Bound states of a waveguide dead end with one lead

← A ·
· B C

The lettered columns are 3 and 2 wide, and the rows, from the top, 2 and 3 high. The arrow continues its row or column to infinity. With hard walls, bound the eigenvalues λₙ of −∇² below the continuum.

Bounds are rounded outwards (lower ones down, upper ones up). Gaps and binding energies come from the printed numbers.

The lead is 2 wide, so the continuum's edge is π²/4 = 2.467401. Cutting off the lead and separating these pieces, with Neumann conditions on all sides that aren't entirely wall, can only lower any level that lies below the edge:

piece | size | hard on | levels/π²
A | 3×2 | right, top | (1/6)² + (1/4)² = 13/144; too high: (1/2)² + (1/4)² = 5/16
BC | 5×3 | left, right, bottom | (1/5)² + (1/6)² = 61/900; (2/5)² + (1/6)² = 169/900; too high: (1/5)² + (1/2)² = 29/100

With three values below 1/4, at most three levels lie there. Hard walls around BC (5×3, with 34/225) prove at least one.

Cut each lead off. A hard wall at the cut raises the levels. A Robin wall with the coefficient κ = √(t − ε), where t is that lead's threshold, can only lower any level that lies below the energy ε. With ε at the edge, finite elements (Lehmann–Goerisch from below, Ritz from above) bracket the count:

lead kept, in widths | Robin levels ≥ | hard levels ≤ | count | time
0 | 1.065, 1.811, 2.669 | 1.140, 2.111, 2.812 | 2 | 0.3 s
1/2 | 1.105, 1.915, 2.645 | 1.112, 1.977, 2.735 | 2 | 0.3 s
3/2 | 1.108, 1.941, 2.580 | 1.109, 1.946, 2.681 | 2 | 0.3 s

Putting ε at each level gives the lower bounds below, and trial tails that decay at the rate κ give the upper ones. Binding is the edge minus the upper bound.

n | κ | lower | upper | binding/edge | gap/binding
1 | 1.165 | 1.10828 | 1.10830 | 55.1% | 0.0015%
2 | 0.7236 | 1.94365 | 1.94367 | 21.2% | 0.0038%

So exactly two levels lie below the edge. The maps give the trial probabilities in percent (uncertified), with the sign of ψ, or ± where both signs matter.

n = 1, with 1% in the lead:
19  ·
68 12

n = 2, with 6% in the lead:
+43   ·
±24 −27